Temple and Schur bounds for Ni₄Fe₂ as a fan of 4 triangles

Sites 1, 5 are Fe³⁺ (s = 5/2); sites 2, 3, 4, 6 are Ni²⁺ (s = 1). H = Σ J Sᵢ·Sⱼ over 9 bonds (model values, cm⁻¹):
J = 20 on 1–2, 4–5
J = 10 on 1–6, 2–6, 3–6, 4–6
J = 8 on 3–4, 5–6
J = 6 on 2–3
Bound E(S), the lowest energy of total spin S, and find the ground state's spin.

Bounds are rounded outwards (lower ones down, upper ones up), and the squared elements w and the terms of Schur's sum are rounded up. Errors and differences come from the printed numbers.

With S(…) summing spins, H is H₀ = 20 S₁·S₂ + 20 S₄·S₅ + 10 S(1…5)·S₆ plus V = 6 S₂·S₃ + 8 S₃·S₄ − 2 S₅·S₆. If S(1,2), S(4,5), S(1,2,4,5) and S(1…5) have spins a, b, c and d, H₀ has Kambe's levels ε = 10 a(a+1) + 10 b(b+1) − 5 d(d+1) + 5 S(S+1) − 225. Piece by piece,
  6 S₃·S(2,4) ≥ −6×1×(2 + 1) = −18
  2 S₃·S₄ ≥ −2×1×(1 + 1) = −4
  −2 S₅·S₆ ≥ −2×(5/2)×1 = −5
Pairs in several pieces get their full J: 6 + 2 = 8 on 3–4. So V ≥ −18 − 4 − 5 = −27.

By Weyl, a sector's nth level is at least its nth ε − 27; ρ is this bound for n = 2. Its first Kambe state has ⟨H⟩ = η ≥ E, where each bond of V adds J × projection factors × the dot product of the groups it joins. V's squared elements w to other states follow from 6j symbols, and only nonzero ones are listed. Temple gives E ≥ η − Σw/(ρ − η) if η < ρ. The Schur complement gives E ≥ L if L < ρ and Σ w/(ε − 27 − L) ≤ η − L.

S = 3, 74 multiplets: (a, b, c, d) = (3/2, 3/2, 3, 4) at ε = −190, (3/2, 3/2, 2, 3) at −150, (3/2, 3/2, 3, 3) at −150, (3/2, 5/2, 3, 4) at −140, …
  η = −190 + 6×(−1/5)×3 + 8×(−1/5)×3 − 2×(21/40)×(−5) = −193.15, and ρ = −177.
  To (3/2, 3/2, 2, 3) at −150: w = 2²×567/400 = 5.67
  To (3/2, 3/2, 3, 3) at −150: w = 2²×567/1600 = 1.4175
  To (3/2, 5/2, 3, 4) at −140: w = (4×8 − 5×2)²×7/800 = 4.235
  To (5/2, 3/2, 3, 4) at −140: w = 6²×7/50 = 5.04
  To (3/2, 5/2, 4, 4) at −140: w = (4×8 − 2)²×7/96 = 65.625
  To (5/2, 3/2, 4, 4) at −140: w = 6²×7/6 = 42
  To (3/2, 5/2, 2, 3) at −100: w = 2²×9/700 < 0.05143
  To (3/2, 5/2, 3, 3) at −100: w = 2²×9/800 = 0.045
  To (3/2, 5/2, 4, 3) at −100: w = 2²×1/1120 < 0.003572
  Temple: E ≥ −193.15 − 124.087502/16.15 ≥ −200.84.
  Schur: L = −197.36 works, as 5.67/20.36 + 1.4175/20.36 + 4.235/30.36 + 5.04/30.36 + 65.625/30.36 + 42/30.36 + 0.05143/70.36 + 0.045/70.36 + 0.003572/70.36 ≤ 0.279 + 0.07 + 0.14 + 0.167 + 2.162 + 1.384 + 0.001 + 0.001 + 0.001 = 4.205 ≤ 4.21.

S = 2, 70 multiplets: (a, b, c, d) = (3/2, 3/2, 2, 3) at ε = −180, (3/2, 3/2, 3, 3) at −180, (3/2, 3/2, 1, 2) at −150, (3/2, 3/2, 2, 2) at −150, …
  η = −180 + 6×(−1/5)×2 + 8×(−1/5)×2 − 2×(7/15)×(−4) = −2728/15, between −181.867 and −181.866. The lowest ε is degenerate, so Weyl's E ≥ −207 stands.

S = 1, 51 multiplets: (a, b, c, d) = (3/2, 3/2, 1, 2) at ε = −170, (3/2, 3/2, 2, 2) at −170, (3/2, 3/2, 3, 2) at −170, (3/2, 3/2, 0, 1) at −150, …
  η = −170 + 6×(−1/5) + 8×(−1/5) − 2×(7/20)×(−3) = −170.7. The lowest ε is degenerate, so Weyl's E ≥ −197 stands.

S = 0, 19 multiplets: (a, b, c, d) = (3/2, 3/2, 0, 1) at ε = −160, (3/2, 3/2, 1, 1) at −160, (3/2, 3/2, 2, 1) at −160, (3/2, 5/2, 1, 1) at −110, …
  η = −160 + 0 + 0 + 0 = −160. The lowest ε is degenerate, so Weyl's E ≥ −187 stands.

Diagonalization certifies −195.351 ≤ E(3) ≤ −195.350. Errors from that upper end, relative to η − E ≈ −193.15 + 195.35 = 2.2, with Schur and Ritz keeping the lowest Kambe states exactly:
  Weyl: ≥ −217 (984%)
  Temple: ≥ −200.84 (250%)
  1 state: ≥ −197.36 (91%), ≤ −193.15 (100%)
  3 states: ≥ −197.17 (83%), ≤ −193.32 (92%)
  7 states: ≥ −195.370 (0.91%), ≤ −195.297 (2.4%)
  10 states: ≥ −195.370 (0.91%), ≤ −195.298 (2.4%)
  16 states: ≥ −195.363 (0.59%), ≤ −195.316 (1.5%)
Second-order perturbation theory, −193.15 − 5.67/40 − 1.4175/40 − 4.235/50 − 5.04/50 − 65.625/50 − 42/50 − 0.05143/90 − 0.045/90 − 0.003572/90 ≈ −195.67, is too low by 15% of η − E.

For other spins Weyl gives E(4) ≥ −177 from (3/2, 3/2, 3, 4), E(5) ≥ −137 from (5/2, 5/2, 5, 6), E(6) ≥ −77 from (5/2, 5/2, 5, 6), and no less for the rest. That leaves S = 1, 2 and 3 open. With every sector diagonalized, E(3) ≤ −195.35 and any other spin has E ≥ −184.128, so 3 is lowest, by at least 11.222 cm⁻¹.